A gap by homotopy, when a simple bound is too crude: 5 electrons in 4 orbitals of HC≡C···H···NH₂ with H1 1.09 Å from C2 and 1.71 Å from N

The reacting complex HC≡C···H···NH₂, with H1 1.09 Å from C2 and 1.71 Å from N, in a straight line. We keep 5 electrons in 4 localized ROHF/cc-pVDZ orbitals of the doublet, and freeze the other 18. Filled in the mean field: 1 = σ(H1–C2), 2 = sp(N). Half filled: 3 = p(N). Empty: 4 = σ*(H1–C2).
H = Σ h_pq E_pq + ½ Σ (pq|rs) (E_pq E_rs − δ_qr E_ps), where E_pq = a†_p↑ a_q↑ + a†_p↓ a_q↓. It is defined by these rounded integrals, in millihartree, with h_pq = h_qp and (pq|rs) = (qp|rs) = (rs|pq). Any others are small, and are set to zero.
h11 = −2225, h22 = −2512, h33 = −2179, h44 = −1365, h12 = −78, h13 = 62, h14 = −143, h23 = 62, h24 = 70, h34 = −28
(11|11) = 699, (11|22) = 280, (11|33) = 263, (11|44) = 658, (22|22) = 758, (22|33) = 610, (22|44) = 342, (33|33) = 665, (33|44) = 315, (44|44) = 687
(12|12) = 5, (13|13) = 12, (14|14) = 152, (23|23) = 77, (24|24) = 23, (34|34) = 21
(11|12) = −9, (11|13) = 44, (11|14) = −9, (11|23) = −37, (11|24) = 42, (11|34) = −47, (22|12) = 13, (22|13) = −38, (22|14) = 52, (22|23) = 1, (22|24) = −79, (22|34) = 51, (33|12) = 10, (33|13) = −40, (33|14) = 41, (33|23) = 6, (33|24) = −56, (33|34) = 65, (44|12) = 2, (44|13) = 27, (44|14) = 37, (44|23) = −46, (44|24) = 36, (44|34) = −39
(12|13) = −5, (12|14) = 20, (12|23) = −9, (12|24) = −1, (12|34) = 2, (13|14) = −23, (13|23) = 1, (13|24) = 8, (13|34) = −10, (14|23) = −10, (14|24) = −1, (14|34) = 11, (23|24) = 2, (23|34) = −1, (24|34) = −17

The aim is a proved window on the lowest doublet level, starting from an operator below H whose levels can be written down. The exact low levels and their states were computed first, by diagonalization. No proof relies on them, but they were used to pose the problem, and help to choose where to start, which bounds to try or keep and when to stop. A ket such as |u2du⟩ is the normalized, spin-adapted configuration with those occupations n1, n2, …, where u and d are single electrons that raise and lower the running spin by ½ (Condon–Shortley phases, creators in orbital order). Numbers are shown rounded, so 0.00 need not be exactly zero, and bounds are rounded outwards. Any number whose inputs aren't all shown comes from unrounded values, and a list of the lowest or largest may stop within a tie.

Setting up
E₁ ≤ E₂ ≤ … are the levels of H on the 20 doublet configurations of 5 electrons.
Measure energies from ⟨22u0|H|22u0⟩ = 2h11 + 2h22 + h33 + (11|11) + (22|22) + 4(11|22) + 2(11|33) + 2(22|33) − 2(12|12) − (13|13) − (23|23) = −2·2225 − 2·2512 − 2179 + 699 + 758 + 4·280 + 2·263 + 2·610 − 2·5 − 12 − 77 = −7429. The mean field of |22u0⟩, F_pq = h_pq + Σ_r n_r [(pq|rr) − ½(pr|rq)], has F11 = −714, F22 = −627.5, F33 = −189.5, F44 = 764.5, F12 = −64.5, F13 = 19 and F34 = 33.5, with the rest at most 3 in size.
The lowest diagonal energies:
  |22u0⟩ at 0
  ⟨2u20|H|2u20⟩ = F33 − F22 + ½(33|33) − (22|33) + ½(23|23) = −189.5 + 627.5 + ½·665 − 610 + ½·77 = 199 (sp(N) → p(N))
  ⟨u220|H|u220⟩ = F33 − F11 + ½(33|33) − (11|33) + ½(13|13) = −189.5 + 714 + ½·665 − 263 + ½·12 = 600 (σ → p(N))
  ⟨u2du|H|u2du⟩ = F44 − F11 − (11|44) + 1.5(13|13) + ½(14|14) = 764.5 + 714 − 658 + 1.5·12 + ½·152 = 914.5 (σ → σ*)
  |220u⟩ at 982, |u2ud⟩ at 1063.5

A trial state for E₁
Let ψ be the normalized lowest state in a trial space of selected configurations, with the mean μ (an upper bound), the residual r = (H − μ)ψ and the variance σ² = |r|². Select |22u0⟩. Then μ = 0.0 and σ² = 25200. Adding a configuration f, with residual r and Δ = H_ff − μ, should lower μ by the second-order gain √(Δ²/4 + r²) − Δ/2 ≈ r²/Δ. Each addition cancels its share of σ², but brings new residuals.
Candidates to add:
  |02u2⟩ (σ² → σ*²): r = 152, Δ = 2015, gain 11, share 92%
Add it. Then μ = −11.4 and σ² = 2600. If the first level is E and the second is at least β > μ, then ⟨(H − E)(H − β)⟩ ≥ 0 gives Temple's bound E ≥ μ − σ²/(β − μ), whose last term is the loss.

Dropping every square
For any occupations ν, put ρ_pp = n_p − ν_p and, for p < q, ρ_pq = E_pq + E_qp. With a and b running over these pairs, H = c + Σ u_a ρ_a + W, where W = ½ Σ (a|b) ρ_a ρ_b and u_pq = h_pq + Σ_r [ν_r (pq|rr) − ½(pr|rq)]. Any part of W with a positive definite matrix is a sum of squares and can be dropped, as in Onsager's argument.
Take ν from |22u0⟩, so that u_pq = F_pq + ½ Σ_r (ν_r − 1)(pr|rq):
  u11 = −714 + ½(699 + 5 − 152) = −438
  u22 = −627.5 + ½(5 + 758 − 23) = −257.5
  u33 = −189.5 + ½(12 + 77 − 21) = −155.5
  u44 = 764.5 + ½(152 + 23 − 687) = 508.5
  u14 = −1 + ½(−9 − 1 − 37) = −24.5
  u24 = −0.5 + ½(20 − 79 − 36) = −48
  u12 = −62, u13 = 31, u23 = 3.5, u34 = 42.5
There W has the mean ½ Σ (pq|pq)⟨ρ_pq²⟩ = ½·12 + 152 + ½·77 + 23 + ½·21 = 230, so c = −230. The rounded matrix (a|b) is positive definite, by an exact check, once 0.5 is added to each (pq|pq) with p < q. As ρ_pq² ≤ 4, this shows that W ≥ −½·0.5·4·6 = −6. That leaves the one-electron operator 1310.5 + Σ u_pq E_pq. Rotating the orbitals to diagonalize u turns its diagonal into −462.1, −240.4, −154.5 and 514.5. The lowest fillings in this sector:
  2210, one doublet: 1310.5 − 2·462.13 − 2·240.4 − 154.5 = −249.1
  2120, one doublet: −249.06 + 240.404 − 154.49 = −163.1
  1220, one doublet: −249.06 + 462.13 − 154.5 = 58.6
  2201, one doublet: −249.06 + 154.5 + 514.52 = 419.96
  2111, two doublets: −249.06 + 240.4 + 514.52 = 505.9
  2021, one doublet: −249.06 + 2·240.4 − 154.5 + 514.52 = 591.8
So E₁ ≥ −250, E₂ ≥ −164, E₄ ≥ 419 and E₅ ≥ 505. With β = −164, which isn't above μ, there's no bound yet.

Putting the squares back gradually
Call that one-electron operator B. As V = H − B ≥ 0, every level of H(s) = B + sV rises with s. So start from a level of B that is high enough, and raise s, so that the level below rises towards it. A lower bound on that level there holds for all larger s, which leaves one level fewer to follow (Goerisch's and Plum's homotopy).
The eigenvalues θ₁ ≤ θ₂ ≤ … of H in a trial space of selected configurations (Ritz values) bound the levels from above. Their unit vectors φ_k, with the largest coefficient positive, have residuals r_k = (H − θ_k)φ_k outside that space. Lehmann's bound is Temple's for m states at once. If level m + 1 is at least β > θ_m, then levels 1 to m are at least the eigenvalues, in order, of the matrix L_kl = θ_k δ_kl − r_k·r_l/√((β − θ_k)(β − θ_l)). For every s, select the 18 configurations with at most two electrons moved from |22u0⟩. Each bound is L's top eigenvalue. At each stage, scan all the remaining s up to 1, in steps of 0.02, and take the one with the highest bound plus 15s, which favours long steps. The rows show that s, up to two others near it and the one nearest the estimate. The homotopy was run from each of B's levels 3 to 8. The run below was picked, among those of at most four stages that raise s at least twice, for a wide gap at a low cost. A run with more stages reached β = 111 (computed).
At s = 0, θ₄ = 420 belongs to 0.98|220u⟩ − 0.16|u2du⟩ + …, in which ⟨V⟩ = 545. So it should reach β = 505 near s = 85/545 = 0.16. From the scan:
  s = 0.1: θ₄ = 472.5, L44 = 472.5 − 2.99/32.5 = 472.4, level 4 ≥ 472
  s = 0.16: θ₄ = 502.5, L44 = 502.5 − 3.73/2.50 = 501.0, level 4 ≥ 501
  s = 0.2: θ₄ = 522.0, too far
Take s = 0.16, so E₄ ≥ 501.
At s = 0.16, θ₃ = 138 belongs to 0.95|u220⟩ + 0.27|2u20⟩ + …, in which ⟨V⟩ = 493. So it should reach β = 501 near s = 0.16 + 363/493 = 0.90. From the scan:
  s = 0.8: θ₃ = 434.8, L33 = 434.8 − 757/66.2 = 423.4, level 3 ≥ 423
  s = 0.88: θ₃ = 468.0, L33 = 468.0 − 923/33.0 = 440.0, the other entries lift the top eigenvalue to 441.6, level 3 ≥ 441
  s = 0.9: θ₃ = 476.2, L33 = 476.2 − 968/24.8 = 437.2, the other entries lift the top eigenvalue to 439.4, level 3 ≥ 439
Take s = 0.88, so E₃ ≥ 441.
At s = 0.88, θ₂ = 147 belongs to 0.98|2u20⟩ − 0.17|u220⟩ + …, in which ⟨V⟩ = 339. So it should reach β = 441 near s = 0.88 + 294/339 = 1.75. From the scan:
  s = 0.92: θ₂ = 160.7, L22 = 160.7 − 19340/280.3 = 91.7, level 2 ≥ 91
  s = 1: θ₂ = 187.7, L22 = 187.7 − 22950/253.3 = 97.1, level 2 ≥ 97
Take s = 1, so E₂ ≥ 97.

Closing the window on E₁
With β = 97, E₁ ≥ −11.4 − 2600/108 = −35.5. From here, aim for a window of at most 1 on E₁.

Improving the trial state for E₁
The largest |r| are 30 on |022u⟩, 23 on |20u2⟩ and 21 on |uu2d⟩. Totals above each cut:
  above 20: three configurations, gain 1.1, share 72%
  above 10: six configurations, gain 1.4, share 95%
  above 5: eight configurations, gain 1.5, share 99.5%
  above 1: 11 configurations, gain 1.5, share 99.92%
This step's goal is to bring the window on E₁ below 0.92. Of the cuts on |r| that were tried (30, 20, 10 and 5), take the highest that meets the goal. Add all above 5, which takes the trial space from two to 10 configurations. Then μ = −12.921 and σ² = 29.0. So E₁ ≥ −12.9208 − 29.0/110 = −13.185.

Result
So E₁ lies in [−13.185, −12.92], a window of 0.265. Diagonalization gives E₁ = −12.9524 and E₂ = 176 (computed).

A second case: 5 electrons in 4 orbitals of HC≡C···H···NH₂ with H1 1.06 Å from C2 and 2.30 Å from N

The reacting complex HC≡C···H···NH₂, with H1 1.06 Å from C2 and 2.30 Å from N, in a straight line. We keep 5 electrons in 4 localized ROHF/cc-pVDZ orbitals of the doublet, and freeze the other 18. Filled in the mean field: 1 = σ(H1–C2), 2 = sp(N). Half filled: 3 = p(N). Empty: 4 = σ*(H1–C2).
Now H has these integrals:
h11 = −2074, h22 = −2361, h33 = −2063, h44 = −1175, h12 = −21, h13 = 17, h14 = −88, h23 = 36, h24 = 46, h34 = −21
(11|11) = 711, (11|22) = 216, (11|33) = 202, (11|44) = 665, (22|22) = 755, (22|33) = 612, (22|44) = 247, (33|33) = 671, (33|44) = 230, (44|44) = 685
(12|12) = 1, (13|13) = 2, (14|14) = 155, (23|23) = 77, (24|24) = 7, (34|34) = 6
(11|12) = −11, (11|13) = 21, (11|14) = −18, (11|23) = −23, (11|24) = 21, (11|34) = −24, (22|12) = 6, (22|13) = −13, (22|14) = 36, (22|23) = 2, (22|24) = −47, (22|34) = 32, (33|12) = 5, (33|13) = −14, (33|14) = 32, (33|23) = 6, (33|24) = −34, (33|34) = 40, (44|12) = −6, (44|13) = 15, (44|14) = 20, (44|23) = −28, (44|24) = 21, (44|34) = −24
(12|13) = −1, (12|14) = 8, (12|23) = −3, (13|14) = −9, (13|23) = 1, (13|24) = 1, (13|34) = −2, (14|23) = −7, (14|24) = −2, (14|34) = 4, (23|24) = 3, (23|34) = −1, (24|34) = −5

The aim is a proved window on the lowest doublet level, starting from an operator below H whose levels can be written down. Again the exact levels and states were used to pose the problem, and help to choose where to start, which bounds to try or keep and when to stop.

Setting up
E₁ ≤ E₂ ≤ … are the levels of H on the 20 doublet configurations of 5 electrons.
Measure energies from ⟨22u0|H|22u0⟩ = 2h11 + 2h22 + h33 + (11|11) + (22|22) + 4(11|22) + 2(11|33) + 2(22|33) − 2(12|12) − (13|13) − (23|23) = −2·2074 − 2·2361 − 2063 + 711 + 755 + 4·216 + 2·202 + 2·612 − 2 − 2 − 77 = −7056. The mean field of |22u0⟩ has F11 = −731, F22 = −601.5, F33 = −178.5, F44 = 714, F12 = −21.5, F13 = 8 and F34 = 21, with the rest at most 4 in size.
The lowest diagonal energies:
  |22u0⟩ at 0
  ⟨2u20|H|2u20⟩ = F33 − F22 + ½(33|33) − (22|33) + ½(23|23) = −178.5 + 601.5 + ½·671 − 612 + ½·77 = 185 (sp(N) → p(N))
  ⟨u220|H|u220⟩ = F33 − F11 + ½(33|33) − (11|33) + ½(13|13) = −178.5 + 731 + ½·671 − 202 + ½·2 = 687 (σ → p(N))
  ⟨u2du|H|u2du⟩ = F44 − F11 − (11|44) + 1.5(13|13) + ½(14|14) = 714 + 731 − 665 + 1.5·2 + ½·155 = 860.5 (σ → σ*)
  |220u⟩ at 1001

A trial state for E₁
Select |22u0⟩. Then μ = 0.0 and σ² = 24300.
Candidates to add:
  |02u2⟩ (σ² → σ*²): r = 155, Δ = 1936, gain 12, share 99%
Add it. Then μ = −12.3 and σ² = 456.

Dropping every square
Take ν from |22u0⟩, so that u_pq = F_pq + ½ Σ_r (ν_r − 1)(pr|rq):
  u11 = −731 + ½(711 + 1 − 155) = −452.5
  u22 = −601.5 + ½(1 + 755 − 7) = −227
  u33 = −178.5 + ½(2 + 77 − 6) = −142
  u44 = 714 + ½(155 + 7 − 685) = 452.5
  u24 = −0.5 + ½(8 − 47 − 21) = −30.5
  u12 = −23, u13 = 15, u14 = −20, u23 = −1, u34 = 30
There W has the mean ½ Σ (pq|pq)⟨ρ_pq²⟩ = ½·2 + 155 + ½·77 + 7 + ½·6 = 204.5, so c = −204.5. The rounded matrix (a|b) is positive definite, by an exact check, once 1 is added to each (pq|pq) with p < q. As ρ_pq² ≤ 4, this shows that W ≥ −½·1·4·6 = −12. That leaves the one-electron operator 1284.5 + Σ u_pq E_pq. Rotating the orbitals to diagonalize u turns its diagonal into −456.2, −225.9, −142.7 and 455.7. The lowest fillings in this sector:
  2210, one doublet: 1284.5 − 2·456.18 − 2·225.88 − 142.7 = −222.3
  2120, one doublet: −222.3 + 225.9 − 142.7 = −139.1
  1220, one doublet: −222.3 + 456.2 − 142.7 = 91.2
  2201, one doublet: −222.3 + 142.7 + 455.7 = 376.1
  2111, two doublets: −222.3 + 225.9 + 455.7 = 459.3
  2021, one doublet: −222.3 + 2·225.9 − 142.7 + 455.7 = 542.5
So E₁ ≥ −223, E₂ ≥ −140, E₄ ≥ 376 and E₅ ≥ 459. With β = −140, which isn't above μ, there's no bound yet.

Putting the squares back gradually
For every s, select the 18 configurations with at most two electrons moved from |22u0⟩. The homotopy was run from each of B's levels 3 to 8. The run below was picked, among those of at most four stages that raise s at least twice, for a wide gap at a low cost. A run with more stages reached β = 122 (computed).
At s = 0, θ₄ = 376 belongs to 0.99|220u⟩ − 0.07|u2du⟩ + …, in which ⟨V⟩ = 623. So it should reach β = 459 near s = 83/623 = 0.13. From the scan:
  s = 0.04: θ₄ = 400.9, L44 = 400.9 − 0.173/58.1 = 400.9, level 4 ≥ 400
  s = 0.12: θ₄ = 449.6, L44 = 449.62 − 1.01/9.38 = 449.5, level 4 ≥ 449
  s = 0.14: θ₄ = 461.7, too far
Take s = 0.12, so E₄ ≥ 449.
At s = 0.12, θ₃ = 160 belongs to 0.99|u220⟩ + 0.09|2u20⟩ + …, in which ⟨V⟩ = 573. So it should reach β = 449 near s = 0.12 + 289/573 = 0.62. From the scan:
  s = 0.56: θ₃ = 407.3, L33 = 407.3 − 37.1/41.7 = 406.4, level 3 ≥ 406
  s = 0.62: θ₃ = 439.7, L33 = 439.75 − 45.2/9.25 = 434.9, the other entries lift the top eigenvalue to 435.0, level 3 ≥ 435
  s = 0.64: θ₃ = 450.5, too far
Take s = 0.62, so E₃ ≥ 435.
At s = 0.62, θ₂ = 63 belongs to 1.00|2u20⟩ − 0.05|u220⟩ + …, in which ⟨V⟩ = 321. So it should reach β = 435 near s = 0.62 + 372/321 = 1.78. From the scan:
  s = 0.92: θ₂ = 158.3, L22 = 158.3 − 20400/277 = 84.7, level 2 ≥ 84
  s = 1: θ₂ = 183.7, L22 = 183.7 − 24080/251.3 = 87.9, level 2 ≥ 87
Take s = 1, so E₂ ≥ 87.

Closing the window on E₁
With β = 87, E₁ ≥ −12.33 − 456/99.3 = −17.0. From here, aim for a window of at most 2 on E₁.

Improving the trial state for E₁
The largest |r| are 13 on |022u⟩, 9.1 on |uu2d⟩ and 6.9 on |20u2⟩. Totals above each cut:
  above 10: one configuration, gain 0.11, share 39%
  above 5: six configurations, gain 0.25, share 89%
  above 3: eight configurations, gain 0.28, share 97%
This step's goal is to bring the window on E₁ below 1.8. Of the cuts on |r| that were tried (10 and 5), take the highest that meets the goal. Add all above 5, and then any whose new residuals are above it, which takes the trial space from two to nine configurations. Then μ = −12.595 and σ² = 25.2. So E₁ ≥ −12.595 − 25.2/99.6 = −12.849.

Result
So E₁ lies in [−12.849, −12.595], a window of 0.254. Diagonalization gives E₁ = −12.6256 and E₂ = 171 (computed).